The ground-state spin of Fe₅Ni as a sulfide-bridged octahedron

Site 1 is Fe²⁺ (s = 2); sites 2, 3, 5, 6 are Fe³⁺ (s = 5/2); site 4 is Ni²⁺ (s = 1). H = Σ J Sᵢ·Sⱼ over 12 bonds (model values, cm⁻¹):
J = 250 on 2–3, 2–6, 3–5, 5–6
J = 200 on 1–2, 1–3, 1–5, 1–6
J = 150 on 2–4, 3–4, 4–5, 4–6
Without diagonalizing, which total spin from 0 to 13 has the least energy E(S)? M is the total Sᶻ.

Bounds are rounded outwards (lower ones down, upper ones up). Differences and the percentage come from the printed bounds.

Lieb–Mattis fails on the loop 1–2–3–1, with its 3 antiferromagnetic bonds. A best collinear state turns 2, 5 down and frustrates 1–3, 1–6, 3–4, 4–6, for an energy −11750 + 2×2750 = −6250 and |M| = 3. Others tie with it at |M| = 1.

S(A) sums the spins on the sites A, and a ⊗ b → c gives the sizes of two spins and of their sum. In a coupled state Sᵢ acts as gᵢS(A) (projection theorem), with g = 1 at first. Joining A to B adds the energy K times the product S(A)·S(B), where K = Σ J gᵢgⱼ over the bonds between them:
  Align S(1,4) to 3: g = 1/3 for s = 1 and 2/3 for s = 2.
  Align S(2,5) to 5: g = 1/2.
  Align S(3,6) to 5: g = 1/2.
  S(2,5) with S(3,6), 5 ⊗ 5 → 2: product (6 − 30 − 30)/2 = −27, K = 4×250×(1/2)×(1/2) = 250, energy −6750; g scales by 1/2 and 1/2.
  S(1,4) with S(2,3,5,6), 3 ⊗ 2 → 1: product (2 − 12 − 6)/2 = −8, K = 4×200×(1/4)×(2/3) + 4×150×(1/4)×(1/3) = 550/3, energy −4400/3.
So min E ≤ −6750 − 4400/3 = −24650/3, with S = 1. A matrix-product state certifies E(1) ≤ −8219.7. Any sector with a lower bound above that is out.

Split H − 900M into solvable pieces, whose minima add up to a lower bound. M′ is a piece's own M:
  50 S(1,2,3)² − 225M′ is least at spin 2: 50×6 − 225×2 = −150; likewise S(1,2,6)², S(1,3,5)² and S(1,5,6)²
  37.5 S(2,3,4)² − 150M′ is least at spin 1: 37.5×2 − 150×1 = −75; likewise S(2,4,6)², S(3,4,5)² and S(4,5,6)²
  75 S(2,5)·S(3,6) − 150M′ is least at 5 ⊗ 5 → 1: 75×(−29) − 150×1 = −2325
Bonds in several pieces get their full J: 2×100 = 200 on 1–2; 100 + 2×75 = 250 on 2–3; 2×75 = 150 on 2–4 (and bonds equivalent by symmetry). The pieces' fields total 4×225 = 900 on 1; 2×225 + 3×150 = 900 on 2, 3, 5, 6; 4×150 = 600 on 4. The field missing on single spins costs at most 300×1 = 300. Subtract the squares' s(s+1) terms, 7625. The sum is −4×150 − 4×75 − 2325 − 300 − 7625 = −11150, so at M = S, E(S) ≥ −11150 + 900S. That reaches −8219.7 at S ≈ 3.26, and excludes S ≥ 4.

A moment bound minimizes ⟨H⟩ requiring only ⟨O†O⟩ ≥ 0 for spin polynomials O of a given degree (at degree 3, scalars and vectors on connected sites), and that S² acts as S(S+1) in the moments used. Optimality adds two facts about a sector's lowest state: ⟨[H, Sᵢ·Sⱼ×Sₖ]⟩ = 0, and ⟨[O, [H, O]]⟩ ≥ 0 for O = Σ c Sᵢ·Sⱼ. Certified bounds on E(S) (costs are for S = 1), with a dash where one wasn't run:
S | multiplets | degree 1 (5 moments, <0.1 s) ≥ | degree 2 (33, <0.1 s) ≥ | + optimality (33, 0.2 s) ≥ | + degree 3 (143, 1 s) ≥ | trial ≤
0 | 60 | −9596.5 | −8200.1 | −8200.1 | −8200.1 | −8199.9
1 | 171 | −9719.7 | −8219.9 | −8219.9 | −8219.8 | −8219.7
2 | 255 | −9492.9 | −7986.4 | −7986.4 | −7986.3 | −7986.2
3 | 300 | −9010.6 | −7500.1 | – | – | –
The spins not listed are already excluded.

Degree 1 removes none; degree 2 removes S = 0, 2 and 3. E(1) is enclosed to 0.1 cm⁻¹ (0.0012% of 8219.7). So the ground state has S = 1. The lowest level of another spin lies between −8200.1 + 8219.7 = 19.6 and −8199.9 + 8219.8 = 19.9 cm⁻¹ higher.

Uncertified mean ⟨Sᶻᵢ⟩ at M = S = 1 in the last relaxation (trial state in brackets): 1.27 (1.27) on {1}, −0.25 (−0.25) on {2,3,5,6}, 0.72 (0.72) on {4}. Over all sites they add up to M, apart from rounding.